Choosing moments to bound the energy of an acyclic C₁₁H₁₃ cation in the Pariser–Parr–Pople model

The neutral parent is C₁₁H₁₃, with the SMILES [CH2]C(=C)C(C=CC=C)=C([CH2])[CH2]. Its 11 carbons, numbered in that order, have one π orbital each, and the 10 bonds are 1–2–3, 4–5–6–7–8, 9–10, 2–4, 4–9 and 9–11. The Hamiltonian is H = −t Σ hᵢⱼ + U Σ nᵢ↑nᵢ↓ + Σ Vᵢⱼ(nᵢ − 1)(nⱼ − 1), where hᵢⱼ = Σσ (c†ᵢσ cⱼσ + h.c.) hops along a bond. Here t = 2.4 eV and U = 11.13 eV. The geometry is idealized as flat, with bonds of 1.4 Å and 120° angles; 1–2–4–5, 2–4–5–6, 2–4–9–10, 4–5–6–7 and 5–6–7–8 are trans. The last sum has each pair of atoms once. At r Å apart, Vᵢⱼ is the Mataga–Nishimoto form U/(1 + Ur/14.4) rounded to 0.01 eV, which at the shortest distances gives 5.35 eV at 1.40 Å, 3.87 eV at 2.425 Å and 3.52 eV at 2.80 Å.

E₀ is the lowest energy of this finite lattice model with 10 π electrons. Which of 10 families of constraints raise a lower bound on it most?

Bounds are rounded outwards (lower ones down, upper ones up). Unless stated otherwise, gaps and percentages come from the printed numbers.

The Hückel levels are ±5.266, ±3.817, ±3.394, ±1.945 and 0 (three times) eV, so 10 free electrons leave an open shell, with two in the three orbitals at 0 eV, at a total of −28.84 eV. With the interaction, the best determinant found, with Sᶻ = 1, gives E₀ ≤ −18.075 eV, and a Lanczos vector of spin 0 over 213,444 determinants gives E₀ ≤ −19.881 eV. Their difference, 1.806 eV, serves as the correlation energy.

A ground state makes the matrix ⟨A†B⟩ positive semidefinite for A, B in any list of operators, and has ⟨A†(Σnᵢ − 10)⟩ = 0, so the least ⟨H⟩ under these conditions is a lower bound. The first list has 1, cᵢσ, nᵢ, nᵢ↑nᵢ↓, cᵢ↑cᵢ↓, the spins Sᵢ and their adjoints. Averaging over spin rotations leaves 407 unknown moments, and the bound is −29.842 eV. No state has the optimal moments found. They make atom 9 empty, single and double with probabilities p₀ = 0.073, p₁ = 0.927 and p₂ = 0.000, for which Cauchy–Schwarz limits √(⟨h₄₉⟩² + ⟨h₉,₁₀⟩² + ⟨h₉,₁₁⟩²) to √(8p₁)(√p₀ + √p₂) = 0.74, yet they have √(0.817² + 1.269² + 1.269²) = 1.97.

At atom 2 the equations of motion are
  [c₂↑, H] = −2.4c₁↑ − 2.4c₃↑ − 2.4c₄↑ + 11.13n₂↓c₂↑ + φc₂↑,
  [n₂↓c₂↑, H] = 11.13n₂↓c₂↑ + φn₂↓c₂↑ − 2.4(n₂↓c₁↑ − S⁻₂c₁↓ + c†₁↓c₂↑c₂↓) − 2.4(n₂↓c₃↑ − S⁻₂c₃↓ + c†₃↓c₂↑c₂↓) − 2.4(n₂↓c₄↑ − S⁻₂c₄↓ + c†₄↓c₂↑c₂↓),
where φ = 5.35(n₁ − 1) + 5.35(n₃ − 1) + 5.35(n₄ − 1) + 3.87(n₅ − 1) + … is the potential of the other atoms.
They suggest some of these 10 candidates, each taken together with adjoints, spin-rotated images and i ↔ j:
- Hubbard operators: nᵢ↓cᵢ↑ on the 11 atoms
- bond hops: c†ᵢσ cⱼσ′ on the 10 bonds
- spin-dressed electrons: Sᶻᵢcⱼ↑ + S⁻ᵢcⱼ↓ on the 10 bonds
- pair-dressed holes: c†ⱼ↓cᵢ↑cᵢ↓ on the 10 bonds
- spin-3/2 operators: S⁺ᵢcⱼ↓ on the 10 bonds
- electron triples: cᵢ↑cᵢ↓cⱼ↑ on the 10 bonds
- distant spin dressings: Sᶻᵢcₖ↑ + S⁻ᵢcₖ↓ on the 12 pairs i, k two bonds apart
- distant hops: c†ᵢσ cₖσ′ on the 12 pairs i, k two bonds apart
- two-site density matrices: ρ ⪰ 0 on the 10 bonds
- three-site density matrices: ρ ⪰ 0 on the 12 connected triples

Each round tries every candidate left. The table gives the share of the remaining gap that it closes, and the best is kept. A row ends when its family is kept, and too large means over 3500 moments. Nothing tried in round 6 reaches 2%, so we stop there. Figures for sets whose bounds aren't printed use unrounded values.

candidate | round 1 | round 2 | round 3 | round 4 | round 5 | round 6
Hubbard operators | 60% | 16% | 27% | 22%
bond hops | 73%
spin-dressed electrons | 0% | 23% | 41%
pair-dressed holes | 40% | 3% | 3% | 13% | 13% | too large
spin-3/2 operators | 0% | 1% | 8% | 0% | 0% | 0%
electron triples | 0% | 11% | 14% | 4% | 4% | 1%
distant spin dressings | 0% | 0.4% | 1% | 9% | 19%
distant hops | 0.5% | 30% | 28% | 13% | 9% | too large
two-site density matrices | 31% | 5% | 0% | 0% | 0% | 0%
three-site density matrices | 63% | 31%

round | added | moments | largest block | seconds for the kept set | E₀ ≥ | gap/correlation energy
1 | bond hops | 865 | 42 | 0.4 | −22.553 | 148%
2 | three-site density matrices | 1619 | 42 | 1.8 | −21.732 | 102%
3 | spin-dressed electrons | 1883 | 42 | 2.4 | −20.972 | 60%
4 | Hubbard operators | 2114 | 42 | 3.1 | −20.727 | 47%
5 | distant spin dressings | 3060 | 66 | 12 | −20.567 | 38%

The distant hops work together with the bond hops: they raise the bound by 0.049 eV in round 1, but by 0.798 eV in round 2. Once the bond hops are in, the gain from three-site density matrices falls from 6.261 eV to 0.821 eV. Leaving one family out of the final set multiplies its gap by 1.96 (bond hops), 1.74 (three-site density matrices), 1.65 (spin-dressed electrons), 1.45 (Hubbard operators) and 1.23 (distant spin dressings).

Here are some uncertified moments of the optima found, beside the trial state's. Some spin correlations are left out.

moment | round 1 | round 2 | round 5 | trial state
⟨n₁⟩ | 0.877 | 0.869 | 0.899 | 0.922
⟨n₂⟩ | 0.951 | 0.975 | 0.966 | 0.978
⟨n₃⟩ | 0.876 | 0.870 | 0.903 | 0.922
⟨n₄⟩ | 0.939 | 0.897 | 0.860 | 0.762
⟨n₅⟩ | 0.932 | 0.948 | 0.926 | 0.957
⟨n₆⟩ | 0.905 | 0.887 | 0.860 | 0.813
⟨n₇⟩ | 0.925 | 0.956 | 0.948 | 0.964
⟨n₁↑n₁↓⟩ | 0.047 | 0.051 | 0.055 | 0.058
⟨n₂↑n₂↓⟩ | 0.134 | 0.171 | 0.166 | 0.173
⟨n₃↑n₃↓⟩ | 0.047 | 0.049 | 0.054 | 0.058
⟨n₄↑n₄↓⟩ | 0.116 | 0.116 | 0.120 | 0.098
⟨n₅↑n₅↓⟩ | 0.106 | 0.116 | 0.131 | 0.160
⟨n₆↑n₆↓⟩ | 0.091 | 0.095 | 0.108 | 0.099
⟨n₇↑n₇↓⟩ | 0.111 | 0.140 | 0.142 | 0.150
⟨h₁₂⟩ | 1.205 | 1.159 | 1.104 | 1.107
⟨h₂₃⟩ | 1.212 | 1.168 | 1.103 | 1.108
⟨h₂₄⟩ | 0.911 | 0.987 | 0.891 | 0.833
⟨h₄₅⟩ | 1.153 | 1.163 | 1.100 | 1.107
⟨h₄₉⟩ | 0.918 | 0.976 | 0.878 | 0.822
⟨h₅₆⟩ | 1.207 | 1.215 | 1.250 | 1.312
⟨h₆₇⟩ | 1.052 | 1.051 | 1.031 | 0.948
⟨S₁·S₂⟩ | – | −0.261 | −0.236 | −0.248
⟨S₂·S₃⟩ | – | −0.264 | −0.237 | −0.248
⟨S₂·S₄⟩ | – | −0.180 | −0.116 | −0.090
⟨S₄·S₅⟩ | – | −0.285 | −0.216 | −0.168
⟨S₄·S₉⟩ | – | −0.179 | −0.115 | −0.088
⟨S₅·S₆⟩ | – | −0.310 | −0.269 | −0.267

With the multipliers checked in interval arithmetic, the families kept give −20.567 ≤ E₀ ≤ −19.881 eV. For the plain Hubbard model on the same graph, in units of t, here is the bracket with the first list and Hubbard operators, and the share of it that one more family closes.

model | Hubbard, U = 1t | Hubbard, U = 2t | Hubbard, U = 4t
E₀ ≤ | −10.177 | −8.723 | −6.738
E₀ ≥ | −10.579 | −9.464 | −7.968
bond hops | 15% | 14% | 12%
spin-dressed electrons | 60% | 55% | 52%
pair-dressed holes | 10% | 7% | 5%
spin-3/2 operators | 0% | 0% | 0%
electron triples | 0% | 0% | 0%
distant spin dressings | 60% | 52% | 39%
distant hops | 1% | 0% | 0%
two-site density matrices | 6% | 3% | 10%
three-site density matrices | 53% | 52% | 54%